Glauber dynamics of the Ising ferromagnet in a field on the pyrochlore lattice

Every site of the pyrochlore lattice (each site has 6 neighbours) has a spin + or −. A configuration's weight has a factor 4/3 per bond with equal spins and 2 per +. At rate 1 each site is redrawn given the rest. Bound the generator's least nonzero decay rate Δ, for all large periodic systems whose sides are multiples of 6 cells.

All bounds and ranges are rounded outwards (lower limits down, upper ones up). The percentage width comes from the printed bounds.

Dobrushin's bound. A one-site difference between two coupled copies heals at rate 1. It spreads to a neighbour no faster than its influence, the total variation by which it changes that neighbour's law. So Δ ≥ 1 − Σ influence. Throughout, outside neighbours are treated as independent, even if shared or adjacent, which only adds cases. A site's law, as one neighbour (the partner) changes, with one row for each value of its odds:
other neighbours | odds +:− without the partner | P(+) if the partner is +, − | influence (decimals rounded up)
+++++ | 2048:243 | 8192/8921, 512/593 | 0.0549
++++− | 128:27 | 512/593, 32/41 | 0.0830
+++−− | 8:3 | 32/41, 2/3 | 14/123
++−−− | 3:2 | 2/3, 9/17 | 7/51
+−−−− | 27:32 | 9/17, 81/209 | 504/3553
−−−−− | 243:512 | 81/209, 729/2777 | 0.1251
With the largest influences rounded up, 1 − (6·0.1419) gives Δ ≥ 0.1486.

Pairs. Minus the generator is a sum H of projectors hₓ = 1 − (conditional average over site x), which commute unless adjacent, so H² ≥ H + Σ{h,h′} over bonds. Also {h,h′} ≥ −c(h + h′), with c the two sites' maximal correlation given the rest. The largest distinct values:
their odds without each other | joint weights | c²
27:32, 27:32 | [[729,648], [648,1024]] | 326592²/(1377·1672·1377·1672) = 0.02012
So the largest c equals the largest influence, and this gains nothing on Dobrushin.

The coefficient of h may depend on the other sites, which h leaves alone. An exact check shows {h,h′} + ah + a′h′ ≥ 0 with these a, listed by the site's odds without its partner, for partner +, −:
2048:243 → 0.116, −0.006; 128:27 → 0.141, 0.004; 243:512 → 0.298, 0.116; 8:3 → 0.172, 0.027; 27:32 → 0.241, 0.08; 3:2 → 0.206, 0.054
Over its bonds, a site's a add up to 6·0.116 = 0.696 amid ++++++; −0.006 + 5·0.141 = 0.699 amid +++++−; 2·0.004 + 4·0.172 = 0.696 amid ++++−−; 3·0.027 + 3·0.206 = 0.699 amid +++−−−; 2·0.241 + 4·0.054 = 0.698 amid ++−−−−; 0.298 + 5·0.08 = 0.698 amid +−−−−−; 6·0.116 = 0.696 amid −−−−−−. The largest possible sum is 0.699, so Δ ≥ 0.301.

Clusters. A semidefinite program shares the products in H² among the bonds and the connected sets of k sites, so that each set's Σb{h,h′} + Σah is ≥ 0 for every boundary. Then Δ ≥ 1 − Σa, summed over the sets that contain a site.
k | shapes | boundary cases | Δ ≥ (each a constant) | Δ ≥ (each a depends on the neighbours) | unknowns in the latter | seconds
2 | 1 | 21 | 0.1488 | 0.306 | 12 | 0.02
3 | 2 | 161 | 0.163 | 0.341 | 57 | 0.2
4 | 3 | 881 | 0.188 | 0.371 | 125 | 6
Without the positive products of non-neighbours, k = 4 gives 0.344.

Upper bound. Δ ≤ ⟨H²⟩/⟨H⟩ for any test function. Take Σεₓuₓ, with u = 1, −1 on +, − and ε of one sign. With dₓ = hₓuₓ, the ratio is 1 + 2Σ_bonds Re(ε*ε′)⟨dd′⟩/Σ_sites |ε|²⟨d²⟩. Each average lies between its extremes over all boundary conditions of a surrounding patch:
patch | ⟨d²⟩ | ⟨dd′⟩ | Δ ≤
10 sites (0.01 s) | 0.414 to 0.786 | −0.0942 to −0.03 | 0.771
14 sites (0.02 s) | 0.42 to 0.747 | −0.0862 to −0.0309 | 0.752
20 sites (0.3 s) | 0.43 to 0.671 | −0.0756 to −0.0319 | 0.715
Per cell, the last is 1 + (−24·0.0319)/(4·0.671). So 0.371 ≤ Δ ≤ 0.715, a width of 48% of the upper bound.